Density-matrix bounds for chlorophosphaethyne (ClCP) as P–C–Cl bends, (8e, 8o)

The model geometry is linear, with these bond lengths in Å: C–P 1.55; C–Cl 1.64. From there the angle P–C–Cl is set to θ = 90°, 105°, 120°, 135°, 150°, 165° and 180°. At each point H is the Coulomb Hamiltonian of 8 electrons in the 8 natural orbitals of a ¹A′ CASSCF/def2-SVP solution, with 15 inner orbitals (12 a′, 3 a″) kept full. This finite model is defined by its integrals in double precision, and its lower bounds say nothing about the continuum.

Orbitals at 165° (Cs labels; main atomic weights):
1 (a′): σ(C–Cl); Cl 3p 47%, C 2p 41%
2 (a′): σ(C–P, C–Cl); C 2s 46%, P 3p 38%
3 (a″): π(C–P); P 3p 50%, C 2p 49%
4 (a′): in-plane π(C–P); C 2p 49%, P 3p 48%
5 (a′): in-plane π*(C–P); P 3p 48%, C 2p 45%
6 (a″): π*(C–P); P 3p 48%, C 2p 47%
7 (a′): σ*(C–P, C–Cl); C 2s 42%, P 3p 23%, Cl 3p 22%
8 (a′): σ*(C–P, C–Cl); C 2p 41%, P 3p 22%, Cl 3p 17%

E(θ) is H's lowest singlet eigenvalue, in millihartree (mEh) from −837.744 hartree. The correlation energy will mean its depth below the restricted Hartree–Fock solution of H that is reached from Φ, the closed-shell determinant of these orbitals with most weight in that state. How do the lower bounds hold up along this path, and do MP2 or coupled cluster fall below them?

Energy bounds are rounded outwards (lower ones down, upper ones up), and MP2, CCSD and CCSD(T) energies towards E. The bounds' gaps, and the percentages that follow, come from the printed numbers.

⟨H⟩ is linear in the one- and two-electron density matrices (the moments), so its minimum under conditions that every state obeys is a lower bound, here certified in interval arithmetic. The minimizing moments are called the optimum. With annihilators a, occupations n = a†a and their total N, ⟨B†B⟩ ≥ 0 for any linear combination B of monomials aa (D), a†a† (Q) or a†a (G). For aaa (T1) or a†aa (T2), the three-electron terms cancel in ⟨B†B + BB†⟩ ≥ 0. The moments are spin-invariant, and obey the sum rules ⟨X(N − 8)⟩ = ⟨XS_z⟩ = 0 for X = 1 or a†a.

Full CI gives the trial state Ψ (¹A′), which is numerically exact, so the gaps below are the lower bounds' own slack.
θ | natural occupations | weight of Φ | correlation energy | E ≤
90° | 1.98 1.97 1.95 1.94 0.07 0.04 0.03 0.02 | 0.93 | 102 | 23.802
105° | 1.98 1.97 1.92 1.86 0.14 0.09 0.02 0.02 | 0.87 | 133 | −28.363
120° | 1.98 1.97 1.92 1.87 0.13 0.08 0.02 0.02 | 0.88 | 136 | −72.033
135° | 1.98 1.98 1.92 1.89 0.11 0.08 0.02 0.02 | 0.89 | 133 | −100.656
150° | 1.98 1.98 1.93 1.91 0.09 0.08 0.03 0.02 | 0.90 | 130 | −118.317
165° | 1.98 1.97 1.93 1.92 0.08 0.07 0.03 0.02 | 0.91 | 128 | −127.958
180° | 1.98 1.97 1.93 1.93 0.07 0.07 0.03 0.02 | 0.91 | 127 | −131.042

Lower bounds, with each gap as a share of the correlation energy:
θ | DQ | DQG | DQG+T1 | DQG+T1+T2
90° | −726 (735%) | 7.48 (16%) | 18.43 (5.3%) | 23.208 (0.58%)
105° | −860 (625%) | −46.61 (14%) | −35.12 (5.1%) | −29.492 (0.85%)
120° | −880 (594%) | −88.92 (12%) | −78.34 (4.6%) | −73.158 (0.83%)
135° | −893 (596%) | −116.38 (12%) | −106.53 (4.4%) | −101.726 (0.80%)
150° | −902 (603%) | −133.23 (11%) | −123.88 (4.3%) | −119.327 (0.78%)
165° | −908 (609%) | −142.38 (11%) | −133.32 (4.2%) | −128.925 (0.76%)
180° | −910 (613%) | −145.30 (11%) | −136.34 (4.2%) | −131.994 (0.75%)
mean seconds | 0.4 | 0.7 | 1.4 | 10

Next is the DQG optimum, uncertified. An eigenvalue is the least value of a condition's mean square over B with coefficients of norm 1 (– if above −10⁻⁵).
θ | DQG gap | largest difference from Ψ's occupations | T1 eigenvalue | T2 eigenvalue | gap closed by T1
90° | 16.322 | 0.015 | −0.011 | −0.016 | 67%
105° | 18.247 | 0.022 | −0.014 | −0.019 | 63%
120° | 16.887 | 0.020 | −0.013 | −0.016 | 63%
135° | 15.724 | 0.017 | −0.011 | −0.014 | 63%
150° | 14.913 | 0.014 | −0.010 | −0.013 | 63%
165° | 14.422 | 0.012 | −0.0097 | −0.012 | 63%
180° | 14.258 | 0.011 | −0.0095 | −0.012 | 63%

At 90°, Ψ has the leading weights |22220000⟩ 0.926, |22202000⟩ 0.015, |22111100⟩ 0.013 (digits are occupations of that point's natural orbitals, in order). The DQG optimum violates T1, for example on orbitals 3 [on C], 5 [π*(C–P)] and 6 [mixed]. Take B₁ = a₆↑a₅↑a₃↓ and B₂ = a₆↑a₅↓a₃↑ (braces are anticommutators).
rounded mean of | Ψ | DQG
{B₁†, B₁} = n₃↓n₅↑n₆↑ + (1−n₃↓)(1−n₅↑)(1−n₆↑) = 1 − n₃↓ − n₅↑ − n₆↑ + n₃↓n₅↑ + n₃↓n₆↑ + n₅↑n₆↑ | 0.0077 | 0.0015
{B₂†, B₂} = n₃↑n₅↓n₆↑ + (1−n₃↑)(1−n₅↓)(1−n₆↑) | 0.0035 | 0.0012
{B₁†, B₂} = [n₆↑ + (1−n₆↑)]a†₃↓a†₅↑a₅↓a₃↑ = a†₃↓a†₅↑a₅↓a₃↑ | 0.0020 | 0.0046
In the last column the cross term's size exceeds the Cauchy–Schwarz limit √(0.0015×0.0012) = 0.0013. For B = B₁ − B₂, ⟨B†B + BB†⟩ = 0.0015 + 0.0012 − 2×0.0046 = −0.0065, against 0.0072 in Ψ. Alone, this 2×2 block, the better of two tried, gives E ≥ 7.53, closing 0.3% of the gap.

At 105°, where the DQG gap is largest in mEh, Ψ has the leading weights |22220000⟩ 0.873, |22202000⟩ 0.044, |22111100⟩ 0.027. The DQG optimum violates T2, for example on orbitals 3 [π(C–P)], 4 [mixed] and 6 [π*(C–P)]. Take B₁ = a†₆↓a₆↑a₃↑ and B₂ = a†₄↓a₄↑a₃↑.
rounded mean of | Ψ | DQG
{B₁†, B₁} = n₃↑n₆↑(1−n₆↓) + (1−n₃↑)(1−n₆↑)n₆↓ = n₆↓ + n₃↑n₆↑ − n₃↑n₆↓ − n₆↑n₆↓ | 0.0092 | 0.0072
{B₂†, B₂} = n₃↑n₄↑(1−n₄↓) + (1−n₃↑)(1−n₄↑)n₄↓ | 0.0066 | 0.0005
{B₁†, B₂} = [n₃↑ + (1−n₃↑)]a†₄↓a†₆↑a₆↓a₄↑ = a†₄↓a†₆↑a₆↓a₄↑ | 0.0039 | 0.0071
In the last column the cross term's size exceeds the Cauchy–Schwarz limit √(0.0072×0.0005) = 0.0019. For B = B₁ − B₂, ⟨B†B + BB†⟩ = 0.0072 + 0.0005 − 2×0.0071 = −0.0065, against 0.0080 in Ψ. Alone, this 2×2 block gives E ≥ −46.49, closing 0.7% of the gap.

That optimum also violates T1, for example on orbitals 4 [mixed], 5 [in-plane π*(C–P)] and 6 [π*(C–P)]. Take B₁ = a₆↓a₅↑a₄↑ and B₂ = a₆↑a₅↑a₄↓.
rounded mean of | Ψ | DQG
{B₁†, B₁} = n₄↑n₅↑n₆↓ + (1−n₄↑)(1−n₅↑)(1−n₆↓) = 1 − n₄↑ − n₅↑ − n₆↓ + n₄↑n₅↑ + n₄↑n₆↓ + n₅↑n₆↓ | 0.0088 | 0.0071
{B₂†, B₂} = n₄↓n₅↑n₆↑ + (1−n₄↓)(1−n₅↑)(1−n₆↑) | 0.0062 | −0.0001
{B₁†, B₂} = [n₅↑ + (1−n₅↑)]a†₄↑a†₆↓a₆↑a₄↓ = a†₄↑a†₆↓a₆↑a₄↓ | 0.0039 | 0.0071
The last column's −0.0001 for B₂ is already impossible, and the cross term makes it worse. For B = B₁ − B₂, ⟨B†B + BB†⟩ = 0.0071 − 0.0001 − 2×0.0071 = −0.0072, against 0.0072 in Ψ. Alone, this 2×2 block gives E ≥ −46.51, closing 0.5% of the gap.

At 165°, Ψ has the leading weights |22220000⟩ 0.906, |22111100⟩ 0.020, |22202000⟩ 0.019. The DQG optimum violates T1, for example on orbitals 1 [σ(C–Cl)] and 7, 8 [σ*(C–P, C–Cl)]. Take B₁ = a₈↓a₈↑a₁↑ and B₂ = a₈↑a₇↓a₁↑.
rounded mean of | Ψ | DQG
{B₁†, B₁} = n₁↑n₈↑n₈↓ + (1−n₁↑)(1−n₈↑)(1−n₈↓) = 1 − n₁↑ − n₈↑ − n₈↓ + n₁↑n₈↑ + n₁↑n₈↓ + n₈↑n₈↓ | 0.0030 | 0.0019
{B₂†, B₂} = n₁↑n₇↓n₈↑ + (1−n₁↑)(1−n₇↓)(1−n₈↑) | 0.0022 | −0.0003
{B₁†, B₂} = −[n₁↑n₈↑ − (1−n₁↑)(1−n₈↑)]a†₈↓a₇↓ = (1 − n₁↑ − n₈↑)a†₈↓a₇↓ | −0.0021 | −0.0023
The last column's −0.0003 for B₂ is already impossible, and the cross term makes it worse. For B = B₁ + B₂, ⟨B†B + BB†⟩ = 0.0019 − 0.0003 − 2×0.0023 = −0.0030, against 0.0010 in Ψ. Alone, this 2×2 block gives E ≥ −142.13, closing 1.7% of the gap.

That optimum also violates T2, for example on orbitals 4 [in-plane π(C–P)], 5 [in-plane π*(C–P)] and 6 [π*(C–P)]. Take B₁ = a†₆↓a₅↑a₄↓ and B₂ = a†₆↑a₅↑a₄↑.
rounded mean of | Ψ | DQG
{B₁†, B₁} = n₄↓n₅↑(1−n₆↓) + (1−n₄↓)(1−n₅↑)n₆↓ = n₆↓ + n₄↓n₅↑ − n₄↓n₆↓ − n₅↑n₆↓ | 0.0096 | 0.0042
{B₂†, B₂} = n₄↑n₅↑(1−n₆↑) + (1−n₄↑)(1−n₅↑)n₆↑ | 0.0052 | 0.0039
{B₁†, B₂} = −[n₅↑ + (1−n₅↑)]a†₄↓a†₆↑a₆↓a₄↑ = −a†₄↓a†₆↑a₆↓a₄↑ | −0.0034 | −0.0061
In the last column the cross term's size exceeds the Cauchy–Schwarz limit √(0.0042×0.0039) = 0.0040. For B = B₁ + B₂, ⟨B†B + BB†⟩ = 0.0042 + 0.0039 − 2×0.0061 = −0.0041, against 0.0080 in Ψ. Alone, this 2×2 block gives E ≥ −142.36, closing 0.1% of the gap.

MP2, CCSD (iterated from the CISD amplitudes) and CCSD(T) are floating-point values for the same H, on the restricted Hartree–Fock solution that Φ relaxes to.
θ | HOMO–LUMO gap (hartree) | MP2 | CCSD | CCSD(T)
90° | 0.60 | 37.6 | 26.1 | 24.50
105° | 0.47 | −7.0 | −24.3 | −27.29
120° | 0.48 | −60.0 | −69.0 | −70.38
135° | 0.51 | −92.9 | −98.2 | −98.92
150° | 0.55 | −112.3 | −116.0 | −116.65
165° | 0.58 | −122.7 | −125.8 | −126.36
180° | 0.60 | −126.0 | −128.9 | −129.47
All the values shown lie above the upper bounds, and so above E.

One point's lower bound and another's upper bound enclose E(90°) − E(180°), which the trial energies put at 154.844.
conditions | at least | at most | width over that
DQG | 7.48 − (−131.042) = 138.522 | 23.802 − (−145.30) = 169.102 | 20%
DQG+T1 | 18.43 − (−131.042) = 149.472 | 23.802 − (−136.34) = 160.142 | 6.9%
DQG+T1+T2 | 23.208 − (−131.042) = 154.25 | 23.802 − (−131.994) = 155.796 | 1.0%
DQG+T1+T2 proves that 180° is the lowest of these points in this orbital space, whereas DQG+T1 cannot rule out 165°.